Handy–Bessis bounds for a superconducting island with Josephson energy −5 cos φ + 3 sin 2φ − 1.2 sin 3φ

A superconducting island has H = 4n² + V in units of its charging energy e²/2C, with V = −5 cos φ + 3 sin 2φ − 1.2 sin 3φ. The phase φ has period 2π, and n = −i d/dφ counts Cooper pairs, with no cut-off. V has a local minimum of −5.76 at φ ≈ −0.634; a local minimum of −0.344 at φ ≈ 2.29; a local maximum of 1.24 at φ ≈ 1.48; a local maximum of 8.13 at φ ≈ −2.60. Bound the lowest level, E₀.

Bounds, including derived ones, are rounded outwards (lower ones down, upper ones up). Widths come from the printed numbers.

The lowest state has no node, so cₜ = ∫ψ cos tφ dφ and sₜ = ∫ψ sin tφ dφ are the moments of a positive measure. For a test function h, (H − E)h = R with
  R = −4h″ + (−5 cos φ + 3 sin 2φ − 1.2 sin 3φ − E)h.
At E = E₀, ∫Rψ dφ = 0. Taking h = cos tφ and sin tφ gives
  −2.5cₜ₊₁ + [4t² − E]cₜ − 2.5cₜ₋₁ − 0.6sₜ₊₃ + 1.5sₜ₊₂ − 1.5sₜ₋₂ + 0.6sₜ₋₃ = 0
  0.6cₜ₊₃ − 1.5cₜ₊₂ + 1.5cₜ₋₂ − 0.6cₜ₋₃ − 2.5sₜ₊₁ + [4t² − E]sₜ − 2.5sₜ₋₁ = 0
With c₀ = 1, in terms of E, c₁, s₁, c₂, s₂ and c₃,
  s₃ = (−5E − 25c₁ + 15s₂)/6
  c₄ = (−15c₁ − 40s₁ + 10Es₁ + 6c₂ + 25s₂ + 15c₃)/6
  s₄ = (−50 − 25E − 45c₁ − 20Ec₁ + 30s₁ − 50c₂ + 63s₂)/12
  c₅ = (−90 − 125E − 814c₁ − 450s₁ + 150Es₁ + 90c₂ − 210s₂ + 60Es₂ + 225c₃)/36
  s₅ = (−250 − 125E − 325c₁ − 100Ec₁ + 126s₁ + 390c₂ − 40Ec₂ + 315s₂ − 100c₃)/24

Their Toeplitz matrix must be positive. Where that fails, some h has R > 0, which the integral above forbids at E₀. At E = −2.7,
  h = 2240 + 1800 cos φ − 640 sin φ + 200 cos 2φ − 380 sin 2φ − cos 3φ − 10 sin 3φ
  h″ = −1800 cos φ + 640 sin φ − 800 cos 2φ + 1520 sin 2φ + 9 cos 3φ + 90 sin 3φ
  R = 984 − 387 cos φ − 756.5 sin φ − 373.5 cos 2φ + 159 sin 2φ + 421.3 cos 3φ + 575 sin 3φ + 188.5 cos 4φ − 755 sin 4φ − 213 cos 5φ − 121.5 sin 5φ − 6 cos 6φ + 0.6 sin 6φ
R is positive, with minimum 30 at φ ≈ −0.958. As h > 0 too, the local energy E + R/h exceeds E, and E₀ > −2.7 (Barta).
At E = −2,
  h = −4800 − 4500 cos φ + 1400 sin φ − 600 cos 2φ + 800 sin 2φ + cos 3φ + 100 sin 3φ
  h″ = 4500 cos φ − 1400 sin φ + 2400 cos 2φ − 3200 sin 2φ − 9 cos 3φ − 900 sin 3φ
  R = 2790 + 270 cos φ + 8.5 sin φ − 392.5 cos 2φ − 1050 sin 2φ − 562 cos 3φ + 810 sin 3φ − 362.5 cos 4φ + 1550 sin 4φ + 330 cos 5φ + 361.5 sin 5φ + 60 cos 6φ − 0.6 sin 6φ
R is positive, with minimum 310 at φ ≈ −2.00. Here h < 0, so the local energy E + R/h is below E, and E₀ < −2.
The table has the best bounds found as more moments are used, each with an exactly checked h. Diagonalization guides the search for E. The interval's width is relative to the first excitation energy, E₁ − E₀ ≈ 5.64.

moments up to | matrix size | E₀ | width | seconds
harmonic 4 | 5 | [−4.4, 1.7] | 1.1 | 0.04
harmonic 6 | 7 | [−2.66, −2.17] | 0.087 | 0.04
harmonic 8 | 9 | [−2.432, −2.413] | 0.0034 | 0.07
harmonic 10 | 11 | [−2.42293, −2.42224] | 1.2×10⁻⁴ | 0.09
harmonic 12 | 13 | [−2.4225886, −2.4225799] | 1.5×10⁻⁶ | 0.1
harmonic 14 | 15 | [−2.42258437, −2.42258416] | 3.7×10⁻⁸ | 0.2

E₀ is concave in the coefficient of sin 3φ in V, with slope ⟨sin 3φ⟩. The same method gives E₀ ≥ −2.4092363 at −1.4 and E₀ ≥ −2.4372518 at −1. The chords to E₀ ≤ −2.42258416 at −1.2 put ⟨sin 3φ⟩ in [−0.0734, −0.0667], and diagonalization gives −0.0700.

Perturbation theory about the free island multiplies its lowest state by 1 + h₁ + h₂ + …, with
  h₁ = (300 cos φ − 45 sin 2φ + 8 sin 3φ)/240
Its partial sums, of the terms as rounded, compare with the best bounds on E₀ as follows.

order | energy term | sum | (sum − nearer bound)/(E₁ − E₀)
0 and 1 | 0 | 0 | 0.43
2 | −2741/800 ≈ −3.426 | −3.426 | −0.18
3 | 7/32 ≈ 0.219 | −3.207 | −0.14
4 | ≈ 1.640 | −1.567 | 0.15
5 | ≈ −0.167 | −1.734 | 0.12
6 | ≈ −1.651 | −3.385 | −0.17

Let E* be the lowest level for V = −5 cos φ + 3 sin 2φ − 0.6 sin 3φ. With test functions h,
  R = −4h″ + (−5 cos φ + 3 sin 2φ − 0.6 sin 3φ − E)h
  −2.5cₜ₊₁ + [4t² − E]cₜ − 2.5cₜ₋₁ − 0.3sₜ₊₃ + 1.5sₜ₊₂ − 1.5sₜ₋₂ + 0.3sₜ₋₃ = 0
  0.3cₜ₊₃ − 1.5cₜ₊₂ + 1.5cₜ₋₂ − 0.3cₜ₋₃ − 2.5sₜ₊₁ + [4t² − E]sₜ − 2.5sₜ₋₁ = 0
  s₃ = (−5E − 25c₁ + 15s₂)/3
  c₄ = (−15c₁ − 40s₁ + 10Es₁ + 3c₂ + 25s₂ + 15c₃)/3
  s₄ = (−25 − 25E − 85c₁ − 10Ec₁ + 15s₁ − 25c₂ + 72s₂)/3
At E = −2.64,
  h = 324 + 270 cos φ − 78 sin φ + 35 cos 2φ − 60 sin 2φ − cos 3φ − 10 sin 3φ
  h″ = −270 cos φ + 78 sin φ − 140 cos 2φ + 240 sin 2φ + 9 cos 3φ + 90 sin 3φ
  R = 93.36 − 28.7 cos φ + 28.08 sin φ + 3.3 cos 2φ − 7.4 sin 2φ − 9.14 cos 3φ − 25.8 sin 3φ + 69.1 cos 4φ − 3.5 sin 4φ − 3 cos 5φ − 12 sin 5φ − 3 cos 6φ + 0.3 sin 6φ
R is positive, with minimum 3.0 at φ ≈ −0.896. Also h > 0, so E* > −2.64.
At E = −2.3,
  h = −335 − 310 cos φ + 90 sin φ − 40 cos 2φ + 64 sin 2φ + cos 3φ + 10 sin 3φ
  h″ = 310 cos φ − 90 sin φ + 160 cos 2φ − 256 sin 2φ − 9 cos 3φ − 90 sin 3φ
  R = 97.5 − 47.2 cos φ − 47.5 sin φ + 13.5 cos 2φ + 9.2 sin 2φ + 3.3 cos 3φ − 41 sin 3φ − 71.5 cos 4φ + 8 sin 4φ + 4.2 cos 5φ + 13.5 sin 5φ + 3 cos 6φ − 0.3 sin 6φ
R is positive, with minimum 1.1 at φ ≈ 0.0637. Here h < 0, so the local energy E + R/h is below E, and E* < −2.3.
Moments up to harmonic 14 put E* in [−2.47053200, −2.47053197], and E* − E₀ in [−0.04794784, −0.04794760].